The best shape of cluster for the Hubbard model on the square lattice of plaquettes at n = 1/2

Spin-½ electrons move on an infinite two-dimensional lattice with sites A, B, C and D in each cell. Each cell's bonds, with the far end's cell offset in brackets, are of two types:
  α (in plaquettes): A–B, A–C, B–D, C–D, with t = 1
  β (between plaquettes): B–A(1,0), D–C(1,0), C–A(0,1), D–B(0,1), with t = 0.7
Each site has four bonds.

  H = −Σ_bonds t T_ij + Σ_sites U d_i,

with T_ij = Σ_σ (c†_iσ c_jσ + h.c.), n_i = n_i↑ + n_i↓ and d_i = n_i↑ n_i↓. Here U = 16. There are n = 1/2 electrons per site, or 2 per cell, and e is the ground-state energy per site.

Which of these clusters of six sites gives the highest lower bound on e? Sites are named by position, so B10 is site B of cell (1,0).
  (a) B01 D01 B02 C10 A11 A12
  (b) A00 B00 B01 A10 C10 A11
  (c) A01 B01 D01 D10 A11 B11
  (d) A01 B01 C10 A11 B11 C11
  (e) A00 B00 C00 D00 A01 A10
  (f) A00 B00 C00 D00 A01 C10
  (g) A00 B00 C00 D00 A01 C01
  (h) B00 D00 B01 A10 C10 A11
  (i) A00 B00 C00 D00 A01 B01

Bounds are rounded outwards (lower ones down, upper ones up). Gaps come from the printed numbers.

Averaging a ground state over the lattice's symmetries keeps its energy and gives equivalent terms equal means. All sites are equivalent. So if a cluster operator h has the same total coefficient, for each type of term, as one cell of H − μ Σ n_i, then 4e − 2μ = ⟨h⟩, which is at least the lowest level λ of h over all sectors of particle number and Sᶻ. Each bound has its own best μ, and a cluster's means refer to a mixture of the lowest states of h with the right density. A cell has four α bonds and four β bonds, so with the sites numbered as listed, equal weights are:
cluster | bonds | shape | weight of a bond (α, β) | of a site
(a) | α 12, β 15 23 36 45 | path | 4, 1 | 2/3
(b) | α 12 45, β 24 36 56 | path | 2, 4/3 | 2/3
(c) | α 12 23 56, β 25 46 | tree | 4/3, 2 | 2/3
(d) | α 12 45 46, β 24 34 | tree | 4/3, 2 | 2/3
(e) | α 12 13 24 34, β 26 35 | 4-ring, two dangling sites | 1, 2 | 2/3
(f) | α 12 13 24 34, β 35 46 | 4-ring, two dangling sites | 1, 2 | 2/3
(g) | α 12 13 24 34 56, β 35 | 4-ring, two dangling sites | 4/5, 4 | 2/3
(h) | α 12 45, β 14 23 25 36 56 | two 4-rings | 2, 4/5 | 2/3
(i) | α 12 13 24 34 56, β 35 46 | two 4-rings | 4/5, 2 | 2/3

Upper bounds come from trial states. Uncorrelated sites, filled at random so as to minimize just the on-site terms, have energy 0. A Hartree–Fock state (local spins up to 0.25, a net spin of 0.25 per site) gives e ≤ −0.6967. Separate strips holding 7/8 of the bonds, in matrix-product states of bond dimension 120, give e ≤ −0.8287. A gap is the distance from a lower bound to −0.8287, relative to the energy 0.8287 gained over the uncorrelated sites.

Each bound is at its best μ. N lists the particle numbers in one optimal mixture, with uncertified probabilities.
cluster | equal weights | optimized weights | gap | N | seconds
(a) | −1.4964 | −1.3104 | 58% | 3 | 0.3
(b) | −1.3698 | −1.2732 | 54% | 2 (0.01), 3 (0.98), 4 (0.01) | 0.5
(c) | −1.2861 | −1.2119 | 46% | 3 | 0.4
(d) | −1.2605 | −1.1388 | 37% | 3 (0.999), others (0.001) | 0.4
(e) | −1.2068 | −1.1796 | 42% | 3 | 0.2
(f) | −1.1967 | −1.1260 | 36% | 3 | 0.4
(g) | −1.2796 | −1.1921 | 44% | 3 | 0.5
(h) | −1.2568 | −1.1890 | 43% | 3 | 0.4
(i) | −1.1488 | −1.0885 | 31% | 3 | 0.3

Cluster (i) is best either way. Reweighting helps (a) most, by 0.1860.

The weights of (a), at μ = −0.93, round to
  h = −4 T_12 − 2.36(T_15 + T_23)/2 − 0.44(T_36 + T_45)/2 + 49.38(d_1 + d_2)/2 + 13.73(d_3 + d_5)/2 + 0.89(d_4 + d_6)/2 + 3.15(n_1 + n_2)/2 + 0.45(n_3 + n_5)/2 + 0.12(n_4 + n_6)/2.
With 0, 1, 2, … electrons the lowest levels are about 0.00, −2.88, −3.365, −3.381, −3.30, −2.97, −2.45, −1.65, 1.85, 8.99, 16.40, 41.12, 71.44. The proved minimum gives e ≥ [−3.3815 − 0.93 × 2]/4 ≥ −1.3104.

The weights of (f), at μ = −0.39, round to
  h = −0.37 T_12 − 1.62(T_13 + T_24)/2 − 2.01 T_34 − 2.8(T_35 + T_46)/2 + 12(d_1 + d_2)/2 + 41.61(d_3 + d_4)/2 + 10.39(d_5 + d_6)/2 − 0.29(n_1 + n_2)/2 + 1.18(n_3 + n_4)/2 + 0.67(n_5 + n_6)/2.
The levels are about 0.00, −2.46, −3.67, −3.725, −3.67, −2.84, −0.81, 4.59, 10.48, 16.72, 23.25, 43.57, 67.12. The proved minimum gives e ≥ [−3.7248 − 0.39 × 2]/4 = −1.1262. A separate certificate, not shown, has less rounded coefficients, and its own minimum over all particle numbers gives −1.1260.

For (i), at μ = −0.23, h is the sum over rows of the coefficient times the average of the operators.
operators | equal share | mean at equal shares (uncertified) | optimized coefficient, rounded
T_ij on α bonds, total −4:
  T_12 | 1/5 | 0.93 | −0.3
  T_13, T_24 | 2/5 | 0.36 | −2.03
  T_34 | 1/5 | 0.72 | −1.19
  T_56 | 1/5 | 0.73 | −0.48
d_i, total 64:
  d_1, d_2 | 1/3 | 0.002 | 10.32
  d_3, d_4 | 1/3 | 0.01 | 36.21
  d_5, d_6 | 1/3 | 0.01 | 17.47
n_i, total 0.92:
  n_1, n_2 | 1/3 | 0.50 | 0.16
  n_3, n_4 | 1/3 | 0.50 | 0.52
  n_5, n_6 | 1/3 | 0.50 | 0.24
The terms that leave no choice add −2.8(T_35 + T_46)/2.
The levels are about 0.00, −2.38, −3.866, −3.894, −3.84, −2.72, −1.00, 4.18, 9.81, 18.77, 28.23, 46.03, 65.84. The proved minimum gives e ≥ [−3.8941 − 0.23 × 2]/4 ≥ −1.0886. A separate certificate with less rounded coefficients gives −1.0885. Equal weights let ⟨T_12⟩ exceed ⟨T_13⟩ by 0.57, and the optimum brings both to about 0.61.

The gap 0.2598 of (i) splits among the terms of H by the difference of their uncertified means:
term | coefficient per site | mean in the bound | in the best trial state | part of the gap
T_ij on α bonds | −1 | 0.60890 | 0.74687 | −0.1380
T_ij on β bonds | −0.7 | 0.78820 | 0.19498 | 0.4153
d_i | 16 | 0.00451 | 0.00341 | −0.0176
These approximate parts add up to 0.2597.

Two shapes can share H, each adding its own λ. Pairing (i) with (h) gives −1.0778 and with (d) −1.0874, and pairing it with (a), (b), (c), (e), (f) or (g) gains nothing at this precision.

Result: −1.0778 ≤ e ≤ −0.8287, a gap of 30%. The lower bound comes from pairing (i) with (h), by a separate certificate that is not shown. The best mean-field energy found, −0.6967, is too high by 0.1320 to 0.3811.

With U tripled, the optimized bounds become (a) −1.2443, (b) −1.2017, (c) −1.1371, (d) −1.0604, (e) −1.1121, (f) −1.0716, (g) −1.1235, (h) −1.1437 and (i) −1.0345, so the lead is unchanged.